The magnetization curve of the spin-(½, 1, ½, ½, ½) Heisenberg chain of corner-sharing hexagons

Each cell n ∈ ℤ has spins aₙ, bₙ, cₙ, dₙ and fₙ of lengths ½, 1, ½, ½ and ½ (ħ = 1), and

H = H₀ − h Sᶻ_total, with H₀ = Σₙ [aₙ·bₙ + aₙ·cₙ + dₙ·aₙ₊₁ + fₙ·aₙ₊₁ + 0.5 (bₙ·dₙ + cₙ·fₙ)].

Bound M, the ground state's Sᶻ per cell, for h ≥ 0.

Bounds on energies, M and h are rounded outwards (lower ones down, upper ones up). Widths come from the printed bounds.

Let e(h) be the ground-state energy per cell. At h = 2.75, the translates of

K = 0.75 a₁·b₁ + 0.25 a₂·b₂ + a₁·c₁ + d₁·a₂ + f₁·a₂ + 0.5 b₁·d₁ + 0.5 c₁·f₁ − 1.5 aᶻ₁ − 1.25 aᶻ₂ − 2.5 bᶻ₁ − 0.25 bᶻ₂ − 2.75 cᶻ₁ − 2.75 dᶻ₁ − 2.75 fᶻ₁

add up to H. The lowest sectors of K begin at −6.655 for total Sᶻ = 3/2 (47 states), −6.956 for 5/2 (23), −6.935 for 7/2 (7) and −6.625 for 9/2 (1). So e(2.75) ≥ −6.956.

Below, L ≤ e comes in the same way from clusters of up to ten spins, with optimized weights. These are separate certificates, which are not printed, and L(2.75) = −6.9365 improves on the bound from K. A matrix-product state with ⟨H₀⟩ ≤ ε and magnetization m (both rounded safely) gives e ≤ U = ε − hm, rounded up. Reversing all spins shows that M ≥ 0 for h > 0. A ground state at h is a trial state at h′, so (h′ − h)M ≤ U(h) − L(h′), and the best h′ on each side gives the last column. A cluster certificate proves M = 3 for h > 3.124.

h | ε | m | U | L | proved M
0 | −2.3183 | 0 | −2.3183 | −2.387 | within ±0.43
0.25 | −2.2482 | 0.4269 | −2.3549 | −2.424 | 0 to 0.94
0.5 | −1.9891 | 1.1103 | −2.5442 | −2.589 | 0.48 to 1.59
0.75 | −1.4351 | 2 | −2.9351 | −2.9405 | 1.38 to 2.01
1 | −1.4351 | 2 | −3.4351 | −3.4393 | 1.978 to 2.001
1.25 | −1.4351 | 2 | −3.9351 | −3.9386 | 1.989 to 2.001
1.5 | −1.4351 | 2 | −4.4351 | −4.4377 | 1.9928 to 2.0012
1.75 | −1.4351 | 2 | −4.9351 | −4.9372 | 1.9946 to 2.0014
2 | −1.4351 | 2 | −5.4351 | −5.4369 | 1.9958 to 2.0019
2.25 | −1.4351 | 2 | −5.9351 | −5.9367 | 1.9966 to 2.0028
2.5 | −1.4351 | 2 | −6.4351 | −6.4366 | 1.9974 to 2.0044
2.75 | −1.4351 | 2 | −6.9351 | −6.9365 | 1.997 to 2.009
3 | −1.0494 | 2.1287 | −7.4355 | −7.4373 | 1.99 to 2.76
3.25 | 1.625 | 3 | −8.125 | −8.125 | 3

The trial energy −1.4351 − 2h exceeds L(0.75) by at most 0.0054 and L(2.75) by at most 0.0014, so 2 − 0.0054/(h − 0.75) ≤ M ≤ 2 + 0.0014/(2.75 − h) in between. For 1.25 ≤ h ≤ 2.25, this keeps M within 1.989 to 2.003, where 2 is 2/3 of saturation. The trial state at h = 0.75 has, averaged over n, ⟨aᶻₙ⟩ = −0.298, ⟨bᶻₙ⟩ = 0.923, ⟨cᶻₙ⟩ = 0.462, ⟨dᶻₙ⟩ = 0.451, ⟨fᶻₙ⟩ = 0.462, ⟨aₙ·bₙ⟩ = −0.685, ⟨aₙ·cₙ⟩ = −0.341, ⟨dₙ·aₙ₊₁⟩ = −0.367, ⟨fₙ·aₙ₊₁⟩ = −0.341, ⟨bₙ·dₙ⟩ = 0.394 and ⟨cₙ·fₙ⟩ = 0.206.

At h = 1.75, the rows 0.75 and 2.75 give (−2.9405 + 4.9351)/1 ≤ M ≤ (−4.9351 + 6.9365)/1. That interval depends on the cluster (a run of sites in the order a₁, b₁, c₁, d₁, f₁, a₂, …) as follows.

best of up to three clusters of each length, by the sum of both L | L(0.75) | L(2.75) | M(1.75) | width, as a part of saturation | time
a₁…a₂ | −3.351 | −6.969 | 1.58 to 2.04 | 15% | 0.07 s
c₁…d₂ | −2.955 | −6.967 | 1.980 to 2.032 | 1.7% | 0.09 s
d₁…a₃ | −2.955 | −6.9366 | 1.980 to 2.002 | 0.73% | 0.2 s
a₁…d₂ | −2.952 | −6.9365 | 1.983 to 2.002 | 0.63% | 0.3 s
first table (up to 10 spins) | −2.9405 | −6.9365 | 1.9946 to 2.0014 | 0.23% | 0.8 s

The rounded table can't prove an exactly flat plateau, but it limits how wide one can be. A state of magnetization M has ⟨H₀⟩ ≥ L + hM for every row of the first table. To be a ground state it must lie at or below every trial energy, which is possible only between the fields listed here for chosen values of M.

M | ⟨H₀⟩ ≥ | lowest h | highest h
0 | −2.387 | 0 | (−2.2482 + 2.387)/0.4269 ≤ 0.33
1 | −2.089 | (−2.089 + 2.2482)/(1 − 0.4269) ≥ 0.27 | (−1.4351 + 2.089)/(2 − 1) ≤ 0.66
2 | −1.4365 | (−1.4365 + 1.9891)/(2 − 1.1103) ≥ 0.62 | (−1.0494 + 1.4365)/(2.1287 − 2) ≤ 3.01